Critical couplings of the well e^(−r) − e^(−2r)/2, from Birman–Schwinger traces

In the continuum in three dimensions, H = −∇² − g v(r) (ħ = 1, mass ½), with v(r) = e^(−r) − e^(−2r)/2. Bound states with ℓ = 0 appear at couplings g₁ < g₂ < …. Bound the first two from the sums Tₙ = Σⱼ gⱼ⁻ⁿ, then repeat for v multiplied by e^(−r) and for v multiplied by r.

Bounds are rounded outwards (lower ones down, upper ones up). Percentages come from the printed numbers.

At zero energy the reduced radial function obeys f″ = −g v f. Starting from f(∞) = 1, it is regular when the Jost function D(g) = f(0) vanishes. In f = Σ(−g)ⁿfₙ, with f₀ = 1, each fₙ₊₁ is v fₙ integrated twice from infinity. With D = Σ(−g)ⁿdₙ:

v f₀ = e^(−r) − e^(−2r)/2
f₁ = e^(−r) − e^(−2r)/8
d₁ = 1 − 1/8 = 7/8 = 0.875
v f₁ = e^(−2r) − 5e^(−3r)/8 + e^(−4r)/16
f₂ = e^(−2r)/4 − 5e^(−3r)/72 + e^(−4r)/256
d₂ = 1/4 − 5/72 + 1/256 = 425/2304 ≈ 0.1844618
v f₂ = e^(−3r)/4 − 7e^(−4r)/36 + 89e^(−5r)/2304 − e^(−6r)/512
f₃ = e^(−3r)/36 − 7e^(−4r)/576 + 89e^(−5r)/57600 − e^(−6r)/18432
d₃ = 1/36 − 7/576 + 89/57600 − 1/18432 = 2629/153600 ≈ 0.01711589
v f₃ = e^(−4r)/36 − 5e^(−5r)/192 + 439e^(−6r)/57600 − 127e^(−7r)/153600 + e^(−8r)/36864
f₄ = e^(−4r)/576 − e^(−5r)/960 + 439e^(−6r)/2073600 − 127e^(−7r)/7526400 + e^(−8r)/2359296
d₄ = 1/576 − 1/960 + 439/2073600 − 127/7526400 + 1/2359296 ≈ 0.0008897035
d₅ ≈ 0.00002953609

Decimals are shown rounded, and later steps use unrounded values. D is the determinant Π(1 − g/gⱼ) of a positive kernel, so T₁ = d₁, T₂ = d₁T₁ − 2d₂, and so on by Newton's identities:

T₂ = 49/64 − 425/1152 = 457/1152 ≈ 0.3967014
T₃ = 3199/9216 − 2975/18432 + 2629/51200 = 9103/38400 ≈ 0.2370573
T₄ = 63721/307200 − 194225/2654208 + 18403/1228800 − 23142289/6502809600 ≈ 0.1456665
T₅ ≈ 0.08988922

Positivity means Tₙ^(−1/n) < g₁ < Tₙ₋₁/Tₙ. By Bonferroni's inequalities, the first zero of D cut off at order n is a lower bound for odd n and an upper one for even n. A validated node count gives 1.6191034 < g₁ < 1.6191035, and brackets give each printed bound's relative error, from the middle of that interval.

n | Tₙ^(−1/n) | Tₙ₋₁/Tₙ | zero at order n
1 | 1.14 (30%) | none | 1.14 (30%)
2 | 1.587 (2.0%) | 2.21 (36%) | 1.92 (19%)
3 | 1.6157 (0.21%) | 1.674 (3.4%) | 1.605 (0.87%)
4 | 1.61867 (0.027%) | 1.6274 (0.51%) | 1.61991 (0.050%)
5 | 1.619043 (0.0037%) | 1.6206 (0.092%) | 1.619073 (0.0019%)

Four traces also define a 2×2 Ritz problem, (T₁ − gT₂)(T₃ − gT₄) = (T₂ − gT₃)², or g² − 21.01806g + 31.48138 = 0. Its roots G₁ ≈ 1.62318 and G₂ ≈ 19.395 give g₁ ≤ 1.6232, 2.0 times closer than T₃/T₄, and g₂ ≤ 19.4. Taking G₂⁻⁴ ≈ 7.07×10⁻⁶ out of T₄ raises that trace's bound from 1.618676 to g₁ ≥ 1.618696, which removes 4.7% of its error. Taking G₁⁻² ≈ 0.37955 out of T₂ gives g₂ ≥ 7.63, which is 16% below the node count's g₂ ≈ 9.0481.

For v multiplied by e^(−r):
v f₀ = e^(−2r) − e^(−3r)/2
f₁ = e^(−2r)/4 − e^(−3r)/18
d₁ = 1/4 − 1/18 = 7/36 ≈ 0.1944444
v f₁ = e^(−4r)/4 − 13e^(−5r)/72 + e^(−6r)/36
f₂ = e^(−4r)/64 − 13e^(−5r)/1800 + e^(−6r)/1296
d₂ = 1/64 − 13/1800 + 1/1296 = 1189/129600 ≈ 0.009174383
v f₂ = e^(−6r)/64 − 433e^(−7r)/28800 + 71e^(−8r)/16200 − e^(−9r)/2592
f₃ = e^(−6r)/2304 − 433e^(−7r)/1411200 + 71e^(−8r)/1036800 − e^(−9r)/209952
d₃ = 1/2304 − 433/1411200 + 71/1036800 − 1/209952 = 785621/4115059200 ≈ 0.0001909137
d₄ ≈ 2.227617×10⁻⁶
T₂ = 49/1296 − 1189/64800 = 1261/64800 ≈ 0.01945988
T₃ = 8827/2332800 − 8323/4665600 + 785621/1371686400 = 705787/274337280 ≈ 0.002572698
T₄ ≈ 0.0005002469 − 0.0001785324 + 0.00003712210 − 8.910467×10⁻⁶ ≈ 0.0003499261
Then g² − 94.24582g + 637.2950 = 0, so 7.3115 ≤ g₁ ≤ 7.333 and, from T₂, 34.0 ≤ g₂ ≤ 87.0.

For v multiplied by r:
v f₀ = r e^(−r) − r e^(−2r)/2
f₁ = (2 + r)e^(−r) − (1/8 + r/8)e^(−2r)
d₁ = 2 − 1/8 = 15/8 = 1.875
v f₁ = (2r + r²)e^(−2r) − (9r/8 + 5r²/8)e^(−3r) + (r/16 + r²/16)e^(−4r)
f₂ = (7/8 + r + r²/4)e^(−2r) − (7/54 + 47r/216 + 5r²/72)e^(−3r) + (7/2048 + r/128 + r²/256)e^(−4r)
d₂ = 7/8 − 7/54 + 7/2048 = 41405/55296 ≈ 0.7487883
v f₂ = (7r/8 + r² + r³/4)e^(−3r) − (245r/432 + 155r²/216 + 7r³/36)e^(−4r) + (3773r/55296 + 403r²/3456 + 89r³/2304)e^(−5r) − (7r/4096 + r²/256 + r³/512)e^(−6r)
f₃ = (53/324 + 65r/216 + r²/6 + r³/36)e^(−3r) − (1081/27648 + 433r/4608 + 109r²/1728 + 7r³/576)e^(−4r) + (216677/86400000 + 261733r/34560000 + 22r²/3375 + 89r³/57600)e^(−5r) − (53/1327104 + 65r/442368 + r²/6144 + r³/18432)e^(−6r)
d₃ = 53/324 − 1081/27648 + 216677/86400000 − 53/1327104 ≈ 0.1269495
d₄ ≈ 0.01185072
T₂ = 225/64 − 41405/27648 = 55795/27648 ≈ 2.018048
T₃ = 278975/73728 − 207025/147456 + 58498319/153600000 = 70674199/25600000 ≈ 2.760711
T₄ ≈ 5.176333 − 1.511091 + 0.2380303 − 0.04740289 ≈ 3.855869
Then g² − 10.37826g + 6.907219 = 0, so 0.713629 ≤ g₁ ≤ 0.7148 and, from T₂, 4.05 ≤ g₂ ≤ 9.67.

In these two cases node counts give g₁ ≈ 7.3135 and 0.713720, and g₂ ≈ 40.440 and 4.7178, so g₂/g₁ goes from 5.59 to 5.53 and 6.61. Bargmann's 1/T₁ now falls short of g₁ by 30% and 25%, and T₂^(−1/2) by 2.0% and 1.4%.